Three-index conditions on a few orbitals: the trimethine cyanine cation (C₃H₇N₂⁺) with its N1–C1–C2–C3 dihedral at 120°, (6e, 5o)

The model geometry is planar C2v, with these bond lengths in Å: C1–N1, C3–N2 1.31; C1–C2, C2–C3 1.38; N1–H1, N2–H6 1.01; N1–H2, N2–H7 1.01; C1–H3, C3–H5 1.08; C2–H4 1.08. Angles: C3–C2–C1 122°, N1–C1–C2 124°, H3–C1–C2 119°, H1–N1–C1 121°, H2–N1–C1 122°. Dihedrals: C3–C2–C1–N1 180°, H1–N1–C1–C2 0°. From there the two halves turn rigidly about C1–C2, until the dihedral N1–C1–C2–C3 is 120°. H is the Coulomb Hamiltonian of 6 electrons in the 5 natural orbitals of a singlet CASSCF/6-31G solution, with 16 inner orbitals kept full. This finite model is defined by its integrals in double precision, and its lower bounds say nothing about the continuum.

Orbitals (main atomic weights):
1: π(C3–N2); N2 2p 80%, C3 2p 19%
2: π(C–N, C–C); C2 2p 41%, C1 2p 23%, N1 2p 18%
3: π(C1–N1, C2–C3); N1 2p 54%, C2 2p 23%
4: π*(C–N, C–C); C3 2p 41%, C1 2p 21%, N1 2p 11%
5: π*(C–N, C–C); C1 2p 39%, C2 2p 22%, N1 2p 15%

The determinant Φ with occupations |22200⟩ lies at −226.2435 hartree. E is H's lowest singlet eigenvalue, in millihartree (mEh) from there, and −E will be called the correlation energy. On which orbitals must T1 and T2′ be imposed to mend the DQG lower bound?

Energy bounds are rounded outwards (lower ones down, upper ones up). The gaps and percentages that follow come from the printed numbers.

⟨H⟩ is linear in the one- and two-electron density matrices (the moments), so its minimum under conditions that every state obeys is a lower bound, here certified in interval arithmetic. The minimizing moments are called the optimum. With annihilators a, occupations n = a†a and their total N, ⟨B†B⟩ ≥ 0 for any linear combination B of monomials aa (D), a†a† (Q) or a†a (G). For aaa (T1) or a†aa (T2), the three-electron terms cancel in ⟨B†B + BB†⟩ ≥ 0. T2′ is ⟨B†B + CC†⟩ ≥ 0, where C is of type a†aa and B adds single annihilators to it. The moments are spin-invariant, and obey the sum rules ⟨X(N − 6)⟩ = ⟨XS_z⟩ = 0 for X = 1 or a†a.

Full CI (50 singlet functions) gives a state Ψ with the leading weights |22200⟩ 0.947, |21111⟩ 0.020, |22002⟩ 0.0081, |22020⟩ 0.0075, |20220⟩ 0.0060, |20202⟩ 0.0050 and occupations 1.994, 1.955, 1.944, 0.057, 0.051. Ψ proves E ≤ −46.5878 and is numerically exact, so a lower bound's gap to that is its own slack. DQG gives E ≥ −48.197 in 0.08 s, a gap of 1.6092 mEh, or 3.5% of the correlation energy.

Restricted to k orbitals, T1 and T2′ are matrices with one row for each operator, or k(2k² − k + 1) spin-adapted rows. The DQG optimum, with (uncertified) occupations 1.992, 1.951, 1.943, 0.061, 0.053, violates them by over 10⁻⁵ on 5 of the 10 pairs, 10 of the 10 triples and 5 of the 5 quadruples of orbitals. An eigenvalue is the least value of a condition's mean square over B with coefficients of norm 1. Each line below adds the conditions on one of the most violated sets to DQG, or on all sets of a size at once, as separate matrices.
orbitals | rows | lowest eigenvalue | E ≥ | DQG gap closed
{2,5} | 14 | −0.0037 | −48.122 | 4.7%
{3,4} | 14 | −0.0027 | −48.171 | 1.6%
{2,4,5} | 48 | −0.0053 | −47.732 | 29%
{2,3,5} | 48 | −0.0046 | −47.849 | 22%
{3,4,5} | 48 | −0.0043 | −47.866 | 21%
{2,3,4,5} | 116 | −0.011 | −46.879 | 82%
{1,2,4,5} | 116 | −0.0058 | −47.575 | 39%
{1,3,4,5} | 116 | −0.0049 | −47.605 | 37%
{1,2,3,5} | 116 | −0.0049 | −47.775 | 26%
all pairs | 140 | – | −48.116 | 5.0%
all triples | 480 | – | −47.563 | 39%
all quadruples | 580 | – | −46.806 | 86%

Now grow the best of those quadruples, 2 [π(C–N, C–C)], 3 [π(C1–N1, C2–C3)] and 4, 5 [π*(C–N, C–C)], by adding each time the orbital that exposes the lowest eigenvalue. The DQG optimum violates T1 on the set. Take B₁ = a₅↑a₃↑a₂↓ and B₂ = a₅↓a₃↑a₂↑ (braces are anticommutators).
rounded mean of | Ψ | DQG
{B₁†, B₁} = n₂↓n₃↑n₅↑ + (1−n₂↓)(1−n₃↑)(1−n₅↑) = 1 − n₂↓ − n₃↑ − n₅↑ + n₂↓n₃↑ + n₂↓n₅↑ + n₃↑n₅↑ | 0.0095 | 0.0027
{B₂†, B₂} = n₂↑n₃↑n₅↓ + (1−n₂↑)(1−n₃↑)(1−n₅↓) | 0.0007 | 0.0003
{B₁†, B₂} = [n₃↑ + (1−n₃↑)]a†₂↓a†₅↑a₅↓a₂↑ = a†₂↓a†₅↑a₅↓a₂↑ | 0.0011 | 0.0031
In the last column the cross term's size exceeds the Cauchy–Schwarz limit √(0.0027×0.0003) = 0.0009. For B = B₁ − B₂, ⟨B†B + BB†⟩ = 0.0027 + 0.0003 − 2×0.0031 = −0.0032, against 0.0080 in Ψ.
The DQG optimum violates T2′ on the set. Take B₁ = a†₂↓a₄↑a₂↑ and B₂ = a†₅↓a₅↑a₄↑.
rounded mean of | Ψ | DQG
{B₁†, B₁} = n₂↑(1−n₂↓)n₄↑ + (1−n₂↑)n₂↓(1−n₄↑) = n₂↓ − n₂↑n₂↓ + n₂↑n₄↑ − n₂↓n₄↑ | 0.0089 | 0.0024
{B₂†, B₂} = n₄↑n₅↑(1−n₅↓) + (1−n₄↑)(1−n₅↑)n₅↓ | 0.0003 | 0.0000
{B₁†, B₂} = −[n₄↑ + (1−n₄↑)]a†₂↑a†₅↓a₅↑a₂↓ = −a†₂↑a†₅↓a₅↑a₂↓ | −0.0011 | −0.0031
In the last column B₂ has a mean square of about zero, which by Cauchy–Schwarz leaves no room for such a cross term. For B = B₁ + B₂, ⟨B†B + BB†⟩ = 0.0024 + 0.0000 − 2×0.0031 = −0.0038, against 0.0070 in Ψ. With 116 rows on {2,3,4,5} (0.2 s), E ≥ −46.879: 82% of the DQG gap is closed.

Orbital 1 [π(C3–N2)] comes last. The previous optimum violates T2′ on the enlarged set. Take B₁ = a†₁↓a₅↑a₄↑, B₂ = a†₄↓a₅↑a₁↑, B₃ = a†₅↓a₄↑a₁↑ and B₄ = a†₁↓a₅↑a₁↑.
rounded mean of | Ψ | optimum
{B₁†, B₁} = (1−n₁↓)n₄↑n₅↑ + n₁↓(1−n₄↑)(1−n₅↑) = n₁↓ − n₁↓n₄↑ − n₁↓n₅↑ + n₄↑n₅↑ | 0.94732 | 0.94776
{B₂†, B₂} = n₁↑(1−n₄↓)n₅↑ + (1−n₁↑)n₄↓(1−n₅↑) | 0.01552 | 0.01526
{B₃†, B₃} = n₁↑n₄↑(1−n₅↓) + (1−n₁↑)(1−n₄↑)n₅↓ | 0.01437 | 0.01428
{B₄†, B₄} = n₁↑(1−n₁↓)n₅↑ + (1−n₁↑)n₁↓(1−n₅↑) | 0.00002 | 0.00004
{B₁†, B₂} = −[n₅↑ + (1−n₅↑)]a†₄↑a†₄↓a₁↓a₁↑ = −a†₄↑a†₄↓a₁↓a₁↑ | 0.04608 | 0.04740
{B₁†, B₃} = [n₄↑ + (1−n₄↑)]a†₅↑a†₅↓a₁↓a₁↑ = a†₅↑a†₅↓a₁↓a₁↑ | −0.00846 | −0.00488
{B₁†, B₄} = [(1−n₁↓)n₅↑ − n₁↓(1−n₅↑)]a†₄↑a₁↑ = −(n₁↓ − n₅↑)a†₄↑a₁↑ | −0.00021 | −0.00202
{B₂†, B₃} = −[n₁↑ + (1−n₁↑)]a†₅↑a†₅↓a₄↓a₄↑ = −a†₅↑a†₅↓a₄↓a₄↑ | −0.01332 | −0.01299
{B₂†, B₄} = −[n₁↑n₅↑ − (1−n₁↑)(1−n₅↑)]a†₁↓a₄↓ = (1 − n₁↑ − n₅↑)a†₁↓a₄↓ | 0.00007 | 0.00057
{B₃†, B₄} = [n₁↑ + (1−n₁↑)]a†₁↓a†₄↑a₅↓a₅↑ = a†₁↓a†₄↑a₅↓a₅↑ | −0.00002 | 0.00006
For B = B₁ − 13B₂ − 11B₃ + 34B₄, the last column gives ⟨B†B + BB†⟩ = 0.94776 + 169×0.01526 + 121×0.01428 + 1156×0.00004 − 26×0.04740 + 22×0.00488 − 68×0.00202 − 286×0.01299 − 884×0.00057 − 748×0.00006 = −0.22548, against 0.44941 in Ψ. With 230 rows on {1,2,3,4,5} (0.6 s), E ≥ −46.5887: 99.9% of the DQG gap is closed, and 0.0009 mEh (0.0019% of the correlation energy) is left.

Leaving one orbital out loses part of the full gain, from DQG to T1 and T2′ on all orbitals:
orbital | occupation in Ψ | E ≥ | share of the full gain lost
1 [π(C3–N2)] | 1.994 | −46.879 | 18%
2 [π(C–N, C–C)] | 1.955 | −47.605 | 63%
3 [π(C1–N1, C2–C3)] | 1.944 | −47.575 | 61%
4 [π*(C–N, C–C)] | 0.057 | −47.775 | 74%
5 [π*(C–N, C–C)] | 0.051 | −47.728 | 71%

So 4 of the 5 orbitals, with 50% of the rows, bring 82% of what all 5 gain.